TM gap above band 3 of a hexagonal photonic crystal of round rods, with plane group p3

Light in the plane of an infinite crystal obeys −∇²E = (2πν)² εE, for the field perpendicular to the plane, where ν is 1 over the vacuum wavelength. The cell is spanned by two unit vectors 120° apart. With centres in fractional coordinates, ε = 12 in discs of radius 0.13 centred at (0.3, 0.1), (0.8, 0.7) and (0.9, 0.2); and ε = 2 elsewhere. Bound max ν₃(k) and min ν₄(k) over the Brillouin zone.

Bounds, including that on |k|, are rounded outwards (lower ones down, upper ones up). So are the percentages that bound gap/midgap, which come from the printed bounds on ν.

Wave vectors are listed in the reciprocal basis, so exp(2πi G·r) is periodic for integers G = (h, j), and |G|² = (4/3)[h² + hj + j²]. The discs fill f = 3×π×0.13²/(√3/2) ≈ 0.1839 of the cell. So ε has mean 3.839 and Fourier coefficients 10 × f F S, where F = 2J₁(x)/x at x = 2π|G| × radius, and S is the mean of exp(−2πi G·r) over the centres. These are the first few, with each entry calculated from unrounded values:

G | G² | x | F | S | coefficient
(1, 0) | 4/3 | 0.94 | 0.893 | 0.270 + 0.196i | 0.443 + 0.322i
(1, 1) | 4 | 1.63 | 0.702 | −0.333 − 0.392i | −0.430 − 0.506i
(2, 0) | 16/3 | 1.89 | 0.616 | −0.436 + 0.709i | −0.495 + 0.804i
(1, 2) | 28/3 | 2.50 | 0.399 | −0.333 − 0.634i | −0.245 − 0.466i
(2, 1) | 28/3 | 2.50 | 0.399 | 0.127 | 0.094
(3, 0) | 12 | 2.83 | 0.283 | −0.103 + 0.317i | −0.054 + 0.165i
(2, 2) | 16 | 3.27 | 0.143 | 0.539 | 0.142

Write [g] for a function's matrix in the kept plane waves. Ritz's method, with [ε], gives upper bounds. By Cauchy–Schwarz, multiplication by a positive g is at least the operator that is [1/g]⁻¹ on those waves and 0 on the rest. Apply that to g = c − ε, with a constant c > 12. The omitted waves then decouple and see ε = c. So replacing [ε] by c − [1/g]⁻¹ gives lower bounds, so long as each omitted wave has |k + G|² ≥ cν².

Symmetry and time reversal leave 1/6 of the zone, a triangle with corners Γ = (0, 0), K′ = (2/3, −1/3) and K = (1/3, 1/3). There |k| ≤ 0.6667, so c = (least omitted |G| − 0.6667)²/0.67², rounded down, serves up to ν = 0.67. Where a coarse search puts the edges:

waves | next G² | c | ν₃ at Γ | ν₄ at M = (1/2, 0) | time
13 | 16/3 | 6.01 | ≤ 0.454, no lower bound | ≤ 0.589, no lower bound | 4 ms
43 | 52/3 | 27.2 | [0.4334, 0.4423] | [0.561, 0.575] | 11 ms
121 | 48 | 87.3 | [0.4402, 0.4419] | [0.5699, 0.5715] | 54 ms
349 | 388/3 | 255 | [0.44135, 0.44163] | [0.57092, 0.57123] | 0.8 s

With 349 waves, the symmetry points and corners have:

k | vacuum ν² | ν₃ | ν₄
Γ | 0, 4/3 (×6) | [0.441, 0.442] | [0.627, 0.629]
M = (1/2, 0) | 1/3 (×2), 1 (×2) | [0.423, 0.425] | [0.570, 0.572]
K′ | 4/9 (×3), 16/9 (×3) | [0.364, 0.366] | [0.590, 0.591]

The quadratic form is convex in k. So on a triangle, the top Ritz value in the centre's three lowest states is greatest at a corner, and bounds ν₃ from above. Five triangles give ν₃ ≤ 0.4661:

corners | its ν there
Γ, (1/3, −1/6), (1/6, 1/6) | 0.4658, 0.4419, 0.4419
(1/6, 1/6), (1/3, −1/6), (1/3, 1/12) | 0.4333, 0.4502, 0.4250
(1/6, 1/6), (1/3, 1/12), K | 0.4273, 0.4281, 0.3723
(1/3, −1/6), (1/2, 0), K | 0.4661, 0.4284, 0.4092
(1/3, −1/6), K′, (1/2, 0) | 0.4301, 0.3736, 0.4478

For ν₄, take the lower-bound form, replace it by its tangent in k at the centre, and add a large penalty, of rank three, on its own three lowest states there. The least eigenvalue is then at most ν₄², and concave in k, so it's least at a corner. Five triangles give ν₄ ≥ 0.5408:

corners | its ν there
Γ, (1/3, −1/6), (1/6, 1/6) | 0.6098, 0.5757, 0.5752
(1/6, 1/6), (1/3, −1/6), (1/3, 1/12) | 0.5849, 0.5713, 0.5739
(1/6, 1/6), (1/3, 1/12), K | 0.5873, 0.5731, 0.5740
(1/3, −1/6), (1/2, 0), K | 0.5462, 0.5642, 0.5408
(1/3, −1/6), K′, (1/2, 0) | 0.5814, 0.5746, 0.5448

Now bisect the worst cell repeatedly, each half keeping its parent's bound if that is better.

triangles | max ν₃ ≤ | min ν₄ ≥ | gap/midgap ≥ | time
1 + 1 | 0.5118 | 0.4955 | not proved | 0.4 s
5 + 5 | 0.4661 | 0.5408 | 14.8% | 2.5 s
20 + 20 | 0.4433 | 0.5672 | 24.5% | 9.7 s
80 + 80 | 0.4417 | 0.5709 | 25.5% | 39 s

So 0.4417 < ν < 0.5709 has no TM mode. Conversely ν₃ ≥ 0.44135 at Γ and ν₄ ≤ 0.57123 at M = (1/2, 0), which encloses both edges and limits the ratio to 25.7%. Before rounding, the cutoff's uncertainty in those two levels makes up nearly all of the enclosures' combined width. Those two Ritz states hold 89% and 37% of their electric energy where ε = 12.

TE modes fill this gap: band 3 runs from below 0.42 at K′ to above 0.669 at Γ.

With 151 waves and other sizes:

radius | max ν₃ | min ν₄
0.115 | [0.465, 0.469] | [0.591, 0.593]
0.125 | [0.447, 0.451] | [0.577, 0.579]
0.135 | [0.432, 0.435] | [0.561, 0.564]
0.145 | [0.419, 0.421] | [0.544, 0.547]

Raising ε anywhere lowers every frequency, so 0.469 < ν < 0.544 stays free of TM modes even if each radius errs independently by up to 0.015.